Is there a gap in a qutrit chain with the moves 10 ↔ 20 and 11 ↔ 12?

Each site of an infinite chain has the states |0⟩, |1⟩, |2⟩, and H = Σhᵢ, where hᵢ acts on 2 consecutive sites as P₁ + P₂, with orthogonal projectors on
P₁: 2|10⟩ + |20⟩
P₂: |11⟩ + |12⟩
Bound Δ, the infimum of the positive spectrum over all finite defects and domain walls between zero-energy states.

All bounds are rounded outwards (lower ones down, upper ones up). The percentage width comes from the printed bounds.

The moves conserve the count N(1) + N(2). Up to period 3, the repeating patterns on which no term acts are 0 and 2.

Upper bounds. H maps a finite defect in such patterns only to other shapes and positions of it, and any positive level among these is at least Δ. A search of hundreds of defects for low levels gave these examples:
- …000 11 000… and …000 12 000… form a closed class, which stays in place. On it 10H = [[13,9], [9,7]]. Here the lowest level is (10 − 3√10)/10 ≤ 0.05132.
- …000 111 000…, …000 121 000…, …000 112 000… and …000 122 000… form a closed class, which stays in place. On it 10H = [[18,5,9,0], [5,13,0,4], [9,0,12,5], [0,4,5,7]]. Here the lowest level is at most 0.02869, a root of 10x³ − 40x² + 36x − 1.
- …000 111111 000… belongs to a closed class of 32 shapes, which stays in place. Here the lowest level is at most 0.02376.
- …000 11222221 000… reaches 128 shapes. Keeping 3, 10, 40, 128 of them, always adding the narrowest neighbour (widths up to 8, 8, 8, 8), and minimizing ⟨H²⟩/⟨H⟩, which ignores zero modes, gives Δ ≤ 1.13, 0.238, 0.105, 0.0231.

On 3 sites, h₁+h₂ splits the strings on which it acts into connected classes:
010 020 (and 6 more with this spectrum): [[4,2], [2,1]]/5, eigenvalues 0, 1
110 120: [[13,9], [9,7]]/10, characteristic polynomial 10x² − 20x + 1, eigenvalues (10 − 3√10)/10, (10 + 3√10)/10
111 112 121 122: [[2,1,1,0], [1,2,0,1], [1,0,1,0], [0,1,0,1]]/2, characteristic polynomial x(x − 1)(2x² − 4x + 1), eigenvalues 0, (2 − √2)/2, 1, (2 + √2)/2

Lower bounds. Let εₘ be the least nonzero level of m consecutive terms with open ends. Terms more than 1 apart commute, so their products are ≥ 0, and ‖h‖ ≤ 1. Squaring the block and adding its translates, as Knabe did, then gives Δ ≥ (mεₘ − 1)/(m − 1), which no length below makes positive. More flexibly, a semidefinite program makes Σᵢⱼhᵢhⱼ/(m − |i − j|) − γΣhᵢ/m + Y⊗1 − 1⊗Y ≥ 0 on the block, where Y acts on the excited states of m − 1 terms, within each class of strings that they connect. Over all translates Y cancels and only distant products are missing, so H² ≥ γH and Δ ≥ γ.
m | largest matrix | εₘ ≥ | in the class of | unknowns in Y | γ | seconds
2 | 4 | 0.0513 | 110 | 2 | fails (≈ −0.41) | 0.01
3 | 8 | 0.0286 | 1110 | 16 | fails (≈ −0.061) | 0.02
4 | 16 | 0.0257 | 11110 | 94 | fails (≈ −0.0021) | 0.07
5 | 32 | 0.0244 | 111110 | 480 | 0.0156 | 0.7
6 | 64 | 0.0237 | 1111110 | 2294 | 0.0204 | 4
7 | 128 | 0.0233 | 11111110 | – | not run | 0.2
8 | 256 | 0.0230 | 111111110 | – | not run | 0.6

What mattered at m = 5. Each version of that inequality is limited by a worst block state (uncertified), whose products at distance 0, 1, … add up to about the best γ, in units of its energy. With Y = 0 it has 15, 30, 27, 20, 8% of its energy on successive terms (averaged over degenerate states), whereas Y forces equal shares.
version | % of its energy in the leading parts of h | products by distance | γ
Y = 0 | P₁: 50, P₂: 50 | 1.000, −1.186, ≈0, ≈0, ≈0 | none
no products beyond distance 1 | P₂: 68, P₁: 32 | 1.000, −1.183 | none
full | P₂: 87, P₁: 13 | 1.0000, −1.0934, 0.1000, 0.0081, 0.0009 | 0.0156

So 0.0204 ≤ Δ ≤ 0.0231, a width of 12% of the upper bound.